²⁶Na in the d5/2–s1/2–d3/2 shell model with a quadrupole force, spin 0

²⁶Na is modelled as three protons and seven neutrons outside an inert ¹⁶O core, in the finite basis of the orbits 0d5/2, 1s1/2 and 0d3/2 at ε = 0, 0.9 and 5.1 MeV. They interact only through the force −0.4 MeV·(r₁r₂/b²)² P₂(cos θ₁₂) between distinct nucleons, for oscillator orbitals of length b. Bound E, the lowest of the 836 levels with spin I = 0.

Bounds are rounded outwards (lower ones down, upper ones up). Gaps come from the printed numbers.

Diagonal elements of the interaction V, in MeV:
d5/2–d5/2, J = 0…5: −1.12, −0.74, −0.11, 0.46, 0.56, −0.40
d5/2–s1/2, J = 2, 3: 0.16, −0.80 (T = 0) and −0.16, 0.80 (T = 1)
d5/2–d3/2, J = 1…4: −0.87, 0.30, 0.43, −0.40 (T = 0) and −0.70, −0.08, 0.80, −0.16 (T = 1)
s1/2–s1/2, J = 0, 1: 0, 0
s1/2–d3/2, J = 1, 2: −0.80, −0.16 (T = 0) and 0.80, 0.16 (T = 1)
d3/2–d3/2, J = 0…3: −0.98, −0.20, 0.59, −0.20
Between J = 0 pairs in d5/2, s1/2, d3/2, V ≈ [−1.12, −1.39, −0.34; −1.39, 0, −1.13; −0.34, −1.13, −0.98].

Average over all determinants of protons (d5/2)³, neutrons (d5/2)⁶ (s1/2)¹. Pair counts times means of the unrounded V, isospin 0 then 1, are 10.5·(−0.160) + 25.5·0.224 for d5/2–d5/2 and 1.5·(−0.400) + 7.5·0.400 for d5/2–s1/2. With Σε = 0.9, this centroid, taken without regard to spin, is 7.33.

H is the sum over 45 pairs of V + (ε₁ + ε₂)/9, whose lowest eigenvalues, with their (J, T), are at least −2.340 (0, 1), −2.287 (1, 0), −1.714 (3, 0) and −1.538 (2, 1). So E ≥ 45·(−2.340) ≥ −105.30. By Yang's bound one pair state holds at most 10·16/(2·24) = 10/3 pairs, so filling the multiplets gives E ≥ 10·(−2.340) + 10·(−2.287) + (70/3)·(−1.714) + (5/3)·(−1.538) ≥ −88.83.

Minimizing ⟨H⟩ over two-body density matrices that obey necessary conditions gives a lower bound. Coupled to good angular momentum, the matrix has 63 entries, with ⟨I²⟩ = 0 and ⟨T²⟩ ≥ 6. D, Q and G require ⟨O†O⟩ ≥ 0 for O = aa, a†a† and a†a, and T1 and T2 require ⟨O†O + OO†⟩ ≥ 0 for a†a†a† and a†a†a, in blocks labelled by the rank and isospin of O. Where a row's optimum clearly violates a block not yet imposed, one is named. The last row gives up isospin averaging, to fix exactly Z = 3 valence protons.
conditions | blocks, largest size | E ≥ | gap | violated eigenvalue | time
D | 10, 5 | −69.64 | 1154% | G(1, 0): −7.9 | 30 ms
DQ | 20, 5 | −64.62 | 1072% | G(1, 0): −4.1 | 50 ms
DG | 22, 8 | −13.93 | 246% | Q(3, 0): −0.0048 | 0.1 s
DQG | 32, 8 | −13.92 | 246% | T1(1/2, 1/2): −0.29 | 0.1 s
+T1 | 45, 22 | −6.75 | 129% | T2(5/2, 1/2): −0.084 | 0.3 s
+T2 | 60, 66 | −5.09 | 102% | – | 1 s
+sharp Z | 64, 130 | −3.14 | 71% | – | 15 s
From above, diagonalization (20,564 states, 11 s) gives 1.19. So −3.14 ≤ E ≤ 1.19 MeV, with the lower bound from the +sharp Z row, whose own certificate isn't printed. Gaps to that upper bound are shares of 6.14 MeV, the trial state's gain below the centroid.

In the trial state, the DQG certificate's squares make up its gap of 15.11 MeV (D 51%, G 49%, Q under 1%). Of its 12 G blocks, these matter most. Listed, from unrounded values, are the lowest eigenvalue at the DQ optimum, the MeV lost if the block is dropped, its squares' value in the trial state, and the main transitions in its leading square (where that is well determined).
block | eigenvalue | loss | value | transitions
(1, 0) | −4.06 | 5.8 | 0.86 | –
(1, 1) | −1.51 | 3.1 | 2.29 | 54% d3/2→d5/2, 18% s1/2→s1/2, 18% d5/2→d5/2
(3, 0) | −2.31 | 3.0 | 1.43 | 30% s1/2→d5/2, 29% d5/2→s1/2, 27% d5/2→d5/2
(2, 0) | −2.49 | 2.1 | 1.72 | 56% d3/2→d5/2, 22% d5/2→d5/2, 7% d3/2→s1/2
(0, 0) | 1.96 | 0.10 | 0.15 | –
(3, 1) | −0.44 | 0.095 | 0.68 | 31% s1/2→d5/2, 30% d5/2→s1/2, 18% d3/2→d5/2
(5, 0) | −1.24 | 0.034 | 0.07 | 100% d5/2→d5/2
(2, 1) | −0.57 | 0.018 | 0.15 | 35% d3/2→s1/2, 31% s1/2→d5/2, 29% d3/2→d5/2

The orbits' occupations (uncertified), and the number of pairs in the fullest J = 0 isotriplet:
optimum | d5/2 | s1/2 | d3/2 | pairs
DQ | 5.77 | 2.06 | 2.17 | 26.73
DQG | 6.13 | 1.98 | 1.89 | 2.00
+T1 | 6.91 | 1.52 | 1.57 | 2.42
+T2 | 7.02 | 1.72 | 1.27 | 1.72
diagonalization | 6.93 | 1.69 | 1.39 | 1.50

The lowest level of each of these spins, with the same H, has these two lower bounds and upper bound:
I | DQG | +T2, proton number fixed exactly | E ≤
0 | −13.92 | −3.14 | 1.19
1 | −13.85 | −2.96 | −0.34
2 | −13.56 | −2.51 | 0.20
3 | −13.06 | −1.78 | 1.05
4 | −12.36 | −0.76 | 0.29
5 | −11.43 | 0.57 | 1.79
6 | −10.27 | 2.22 | 3.60
These figures can't order I = 0, 2, 3 or 4 against I = 1. Above the I = 1 level, I = 5 lies at 0.91 to 4.75 and I = 6 lies at 2.56 to 6.56 MeV.